Bose–Bose mixture on the dice lattice at filling 1/2 + 1/2

Each site of the infinite dice lattice (a triangular array of A sites, with a B site in every triangle joined to its corners) holds any number of bosons a and b, with n = n_a + n_b. An A site (1/3 of all) has 6 neighbours, and a B site has 3 neighbours.
H = −Σ_⟨ij⟩ K_ij + Σ u_i, with K_ij = a_i†a_j + b_i†b_j + h.c. and u = 2n_a(n_a − 1) + 2n_b(n_b − 1) + 3n_a n_b.
Bound e, the lowest energy per site at mean density ⟨n_a⟩ = 1/2 and ⟨n_b⟩ = 1/2.

Bounds and percentage ranges are rounded outwards (lower ends down, upper ends up). Gaps and other percentages come from the printed numbers.

Anderson's bound writes H as a sum of overlapping cluster Hamiltonians h, each at least its lowest level. A chemical potential handles the density: replacing u by v = u + 1.1n shifts e by 1.1. Each h conserves N = Σ n, so small N can be diagonalized (levels at or near the minimum are rounded down, to certified floors). For the tail of large N, h is bounded by a sum of one-site floors, since ±K_ij ≤ n_i + n_j, and minimizing over the composition gives u ≥ (7/4)n² − 2n.
A bond, from A to B, has h = −K₁₂ + (1/6)v₁ + (1/3)v₂. On |0, ab⟩, |b, a⟩, |a, b⟩, |ab, 0⟩ it is [26/15, −1, −1, 0; −1, 0.55, 0, −1; −1, 0, 0.55, −1; 0, −1, −1, 13/15]. For N = 0…4 the lowest levels, with their (N_a, N_b), are 0, −0.729 (1, 0), −1.1416 (1, 1), −1.135 (2, 1), −0.799 (2, 2). For whole n the floor is (7/24)n² − 1.15n ≥ 0.6n − 2.625 on A and (7/12)n² − 1.3n ≥ 0.6n − 22/15 on B, so h ≥ 0.6N − 491/120, which is at least −1.0917 from N = 5 on. So e ≥ −1.1 + 2 × (−1.1416) ≥ −3.384.

Trial states bound e from above. The best Gutzwiller product of one-site states that was found has probabilities P(0), P(1), … ≈ 0.191, 0.449, 0.281, 0.070, 0.008, 0.001, <0.001, … with |⟨a⟩| = 0.77 and |⟨b⟩| = 0.77 on A, and 0.328, 0.493, 0.160, 0.018, 0.001, <0.001, … with |⟨a⟩| = 0.64 and |⟨b⟩| = 0.64 on B. From its unrounded amplitudes, on-site energy 1.1361 and hopping −3.9266 give e ≤ −2.790. Products of clusters of 2 and 1 sites, holding 1/6 of the bonds, give −2.797.

In the table, a cluster's bonds first have equal weights within a class, each with its share of its ends. Then each u, n_a, n_b and bond gets its own weight. The chemical potential is optimized for every entry. Sectors up to the listed N are certified one by one, on symmetric states, which hold the lowest level by Perron–Frobenius. Gaps from the reweighted bounds to −2.797 are relative to T = 3.93, the size of the hopping energy in the cluster product.
clusters | sites | N ≤ | states in the largest sector | e ≥ (equal) | e ≥ (reweighted) | gap | seconds
bonds | 2 | 18 | 100 | −3.382 | −3.382 | 15% | 1
pairs of adjacent bonds | 3, 3 | 8 | 117 | −3.171 | −3.133 | 8.5% | 1
4-rings | 4 | 10 | 856 | −3.077 | −3.077 | 7.1% | 2

At the optimum the 4-site cluster has N = 4 and 5 with weights 0.76 and 0.24. Thus −3.077 ≤ e ≤ −2.797, and the Gutzwiller bound is too high by 0.17% to 7.4% of T.

With the hopping scaled by s, using reweighted 4-rings:
s | e ≥ | Gutzwiller e ≤
1/4 | −0.337 | −0.163
1/2 | −1.145 | −0.918
3/4 | −2.088 | −1.825
5/4 | −4.089 | −3.783
3/2 | −5.114 | −4.794
2 | −7.186 | −6.844
As e is concave in s, the true hopping energy at s = 1 is at least (−7.186 + 2.797)/1 = −4.389 and at most (−2.797 + 1.145)/0.5 = −3.304.